Lowest level of a decomino with attractive, free and hard walls

A B · ·
C D E F
G H I J

In the union of these 10 unit squares, a particle has the energy ∫|∇ψ|² + ∮αψ², so that ∂ψ/∂n + αψ = 0 on the boundary. Here α = ∞ (hard, ψ = 0) along the left of ACG and the right of B; α = 0 (free, or Neumann) along the bottom of GHIJ and the top of AB; and α = −1 on every other wall. Bound the lowest eigenvalue λ, in the continuum, and decide its sign. Then bound the probabilities of some well-occupied squares.

Bounds, including those on probabilities, are rounded outwards (lower ones down, upper ones up). Gaps and the probabilities' ranges come from the printed numbers.

Along a straight run of squares, the energy per unit probability is at least the lowest level of an interval with the same length and end coefficients.

direction | runs | length | α at the ends | level ≥
along x | AB | 2 | ∞, ∞ | 2.467
along x | CDEF, GHIJ | 4 | −1, ∞ | −0.999
along y | ACG, BDH | 3 | 0, 0 | 0
along y | EI, FJ | 2 | −1, 0 | −1.067

No square's two runs are cheaper than E's, so slicing gives λ ≥ −2.066.

From above, try a piecewise bilinear ψ with these corner values:

 0  0  0  ·  ·
 0  0  0  7 20
 0  0  1  3  8
 0  0  1  2  5

Summed over A to J, ∫|∇ψ|² = (0 + 0 + 0 + 4 + 160 + 934 + 0 + 6 + 16 + 124)/6 = 622/3 and ∫ψ² = (0 + 0 + 0 + 4 + 346 + 3700 + 0 + 12 + 118 + 790)/36 = 2485/18. The integral of ψ² is 1391/3 where α = −1. So λ ≤ −4614/2485 ≤ −1.856.

Hersch's method gives each shared edge its own number p, and adds p∫ψ² over that edge to the energy on one side and −p∫ψ² on the other, which changes nothing in total. Each square then separates into intervals with these Robin coefficients at their ends (α at walls), and λ is at least the lowest square's level. The table gives each interval's two coefficients and its ground state, with rounded constants and coordinates measured within the square, and adds up the exact levels, each rounded down.

square | x ends: ground state | y ends: ground state | level ≥
A | (∞, −1.58): sinh(1.40x) | (−0.08, 0): cosh(0.287(1−y)) | −1.956 − 0.083 = −2.039
B | (1.58, ∞): sin(2.19(1−x)) | (−2.59, 0): cosh(2.62(1−y)) | 4.816 − 6.853 = −2.037
C | (∞, −1.55): sinh(1.36x) | (−0.24, 0.08): cosh(0.435(1−y) + 0.19) | −1.843 − 0.190 = −2.033
D | (1.55, −2.06): cosh(2.07x + 0.97) | (0.75, 2.59): sin(1.51(1−y) + 0.53) | −4.283 + 2.268 = −2.015
E | (2.06, −1.08): sinh(0.976x + 0.51) | (0.73, −1): cosh(1.04y + 0.86) | −0.952 − 1.092 = −2.044
F | (1.08, −1): sinh(0.988x + 1.6) | (0.79, −1): cosh(1.03y + 1.0) | −0.976 − 1.071 = −2.047
G | (∞, −1.66): sinh(1.50x) | (0, 0.24): cos(0.471y) | −2.261 + 0.221 = −2.040
H | (1.66, −1.09): sinh(1.03x + 0.72) | (0, −0.75): cosh(0.990y) | −1.053 − 0.981 = −2.034
I | (1.09, −1.05): sinh(1.04x + 1.9) | (0, −0.73): cosh(0.973y) | −1.091 − 0.948 = −2.039
J | (1.05, −1): sinh(0.992x + 1.8) | (0, −0.79): cosh(1.02y) | −0.985 − 1.049 = −2.034

Hence λ ≥ −2.047, set by F. Subdividing tightens this. Each row below uses the optimal p on its grid for the lower bound, and Rayleigh–Ritz with piecewise biquadratic functions for the upper one. The best trial state's kinetic energy is 1.94. Graded parts grow as 1:3:5:… from both ends.

parts per side | numbers p | functions | lower | upper | gap/kinetic energy | time
1 | 13 | 45 | −2.044 | −2.016 | 1.4% | 7 ms
2 equal | 66 | 171 | −2.040 | −2.022 | 0.93% | 20 ms
4 graded | 292 | 663 | −2.0341 | −2.0263 | 0.40% | 40 ms
8 graded | 1224 | 2607 | −2.0312 | −2.0278 | 0.18% | 0.1 s
16 graded | 5008 | 10335 | −2.0299 | −2.0284 | 0.077% | 0.5 s

The attraction pulls λ below zero, which the bilinear trial state is the first to prove.

Add a potential ±v where the ground state has probability P. As a trial state it gives λ(±v) ≤ λ ± vP, so with λ ≤ −2.0284, Hersch's lower bounds on λ(+v) and λ(−v) confine P.

place | v | λ(+v) ≥ | λ(−v) ≥ | proved range of P | best trial state
F | 0.2 | −1.8832 | −2.1815 | 72.6% to 76.6% | 74.7%
J | 0.2 | −2.0011 | −2.0626 | 13.6% to 17.1% | 15.4%
E | 0.5 | −1.9939 | −2.0725 | 6.9% to 8.9% | 7.7%